A ground-state bootstrap for a spin-½ chain with XZX, ZXZ, XX and XZ terms

Each site n ∈ ℤ has a spin ½, with Pauli matrices Xₙ, Yₙ, Zₙ, and

H = Σₙ [−XₙZₙ₊₁Xₙ₊₂ + ZₙXₙ₊₁Zₙ₊₂ + XₙXₙ₊₁ + 1.5 XₙZₙ₊₁].

Without a trial state, bound ⟨XₙZₙ₊₁⟩ and the energy per site, e, in every translation-invariant ground state.

Bounds are rounded outwards (lower ones down, upper ones up). Widths and percentages come from the printed bounds.

A ground state is stationary and no local operator A can lower its energy, so ⟨[H, A]⟩ = 0 and ⟨A†[H, A]⟩ ≥ 0. Here

[H, Xₙ] = 2i(1.5Xₙ₋₁Yₙ + Zₙ₋₂Xₙ₋₁Yₙ − Xₙ₋₁YₙXₙ₊₁ + YₙXₙ₊₁Zₙ₊₂),
[H, Yₙ] = 2i(−1.5Xₙ₋₁Xₙ + Xₙ₋₁Zₙ + ZₙXₙ₊₁ + 1.5ZₙZₙ₊₁ − Xₙ₋₂Zₙ₋₁Zₙ − Zₙ₋₂Xₙ₋₁Xₙ + Xₙ₋₁XₙXₙ₊₁ + Zₙ₋₁ZₙZₙ₊₁ − XₙXₙ₊₁Zₙ₊₂ − ZₙZₙ₊₁Xₙ₊₂),
[H, Zₙ] = 2i(−Xₙ₋₁Yₙ − YₙXₙ₊₁ − 1.5YₙZₙ₊₁ + Xₙ₋₂Zₙ₋₁Yₙ − Zₙ₋₁YₙZₙ₊₁ + YₙZₙ₊₁Xₙ₊₂).

A semidefinite program over locally translation-invariant density matrices on four spins gives only ⟨XₙZₙ₊₁⟩ ≥ −0.708. Each line adds one equation, or the real part of one inequality, rescaled and with its strings translated to the origin. It was picked for its gain and brevity, from up to 12 violated ones tried at that step. Its value at the previous optimum and the program's new bound follow. Any last steps that gained almost nothing are left out.
- A = 2Z₁X₂ + iZ₁Y₂: ⟨20X₁X₂ − 5X₁Z₂ − 8X₁X₂Z₃ − 14X₁Z₂X₃ + 12Z₁X₂Z₃ + 8X₁Z₂X₃Z₄⟩ ≤ 0 (was 11.54), and now ⟨XₙZₙ₊₁⟩ ≥ −0.688.
- A = Y₁: ⟨3X₁X₂ − 2X₁Z₂ − 2Z₁X₂ − 3Z₁Z₂ − 2X₁X₂X₃ + 2X₁X₂Z₃ + 2X₁Z₂Z₃ + 2Z₁X₂X₃ + 2Z₁Z₂X₃ − 2Z₁Z₂Z₃⟩ = 0 (was 2.35), and now ⟨XₙZₙ₊₁⟩ ≥ −0.667.

Starting afresh from ⟨XₙZₙ₊₁⟩ ≤ 0.708:
- A = X₂ − iX₁Y₂: ⟨2X₁ − 2Z₁ − 2X₁X₂ − 6X₁Z₂ + 3X₁Z₂X₃ − 5Z₁X₂Z₃ − 2X₁X₃Z₄⟩ ≥ 3 (was −4.24), and now ⟨XₙZₙ₊₁⟩ ≤ 0.503.
- A = Y₂ − 3iX₁Z₂: ⟨20X₁X₂ + 30X₁Z₂ + 6X₁X₃ + 9X₁Z₃ − 12X₁Z₂X₃ + 12Z₁X₂Z₃ − 6X₁Z₃X₄⟩ ≤ −6 (was 3.40), and now ⟨XₙZₙ₊₁⟩ ≤ 0.441.
- A = Y₁: ⟨3X₁X₂ − 2X₁Z₂ − 2Z₁X₂ − 3Z₁Z₂ − 2X₁X₂X₃ + 2X₁X₂Z₃ + 2X₁Z₂Z₃ + 2Z₁X₂X₃ + 2Z₁Z₂X₃ − 2Z₁Z₂Z₃⟩ = 0 (was −1.45), and now ⟨XₙZₙ₊₁⟩ ≤ 0.425.
- A = Y₁X₂: ⟨2Z₁ + 2X₁X₂ − 2X₁Z₃ − 3X₁X₂X₃ + 2X₁Z₂X₃ − 2X₁Z₂Z₃X₄ + 2Y₁Y₂X₃Z₄ − 2Z₁X₂X₃X₄⟩ = 0 (was 1.03), and now ⟨XₙZₙ₊₁⟩ ≤ 0.410.

Starting afresh from e ≤ 2.038:
- A = 3Y₂ + iX₁X₂: ⟨6X₁ − 6Z₁ − 18X₁X₂ − 30X₁Z₂ + 6X₁Y₂Y₃ + 29X₁Z₂X₃ − 6Y₁Y₂Z₃ − 31Z₁X₂Z₃ − 6X₁X₃Z₄⟩ ≥ 9 (was −57.59), and now e ≤ 0.369.
- A = Y₂ − 3iX₁Z₂: ⟨20X₁X₂ + 30X₁Z₂ + 6X₁X₃ + 9X₁Z₃ − 12X₁Z₂X₃ + 12Z₁X₂Z₃ − 6X₁Z₃X₄⟩ ≤ −6 (was 15.81), and now e ≤ 0.010.
- A = Y₁Z₂ − 2Z₁Y₂: ⟨20X₁X₂ + 21X₁Z₂ − 16X₁X₃ − 12X₁Z₃ − 30X₁Z₂X₃ + 20Z₁X₂Z₃ + 8X₁Z₂X₄ + 8X₁Z₃X₄⟩ ≤ 0 (was 12.50), and now e ≤ −0.057.

The state may be averaged over complex conjugation and over the Pauli strings that commute with H, which settles many equations. With the remaining ones that fit the window (for single strings A within it), and the inequalities of all A on k adjacent spins, the bounds are as follows. Widths are those of e, relative to the estimate |e| ≈ 2.10906 from the trial state below.

spins | k | equations | ⟨XₙZₙ₊₁⟩ | e | width / |e| | time
3 | 1 | 1 | −0.708 to 0.568 | −2.593 to 0.286 | 137% | 0.07 s
4 | 2 | 5 | −0.622 to 0.218 | −2.341 to −0.518 | 86% | 0.1 s
5 | 3 | 22 | −0.583 to −0.254 | −2.1705 to −1.248 | 44% | 2 s
6 | 3 | 92 | −0.570 to −0.323 | −2.170 to −1.367 | 38% | 29 s

A matrix-product state of bond dimension 32 has ⟨XₙZₙ₊₁⟩ = −0.5268 and proves e ≤ −2.10906. On five spins:

conditions | ⟨XₙZₙ₊₁⟩
equations only | −0.643 to 0.651
equations, k = 1 | −0.643 to 0.434
equations, k = 2 | −0.597 to 0.136
equations, k = 3 | −0.583 to −0.254
e ≤ −2.10906 only | −0.622 to −0.415
equations, k = 3, e ≤ −2.10906 | −0.563 to −0.482

The interval from commutators, of width 0.329, is 1.6 times wider than the one from the trial energy, of width 0.207. On five spins positivity alone gives e ≥ −2.1737, and commutators raise that to −2.1705, closing about 5% of its gap to −2.10906. Without a trial state, the best bounds are −0.570 ≤ ⟨XₙZₙ₊₁⟩ ≤ −0.323 and −2.170 ≤ e ≤ −1.367. They come from the first table's row for six spins. The programs' certificates are not printed.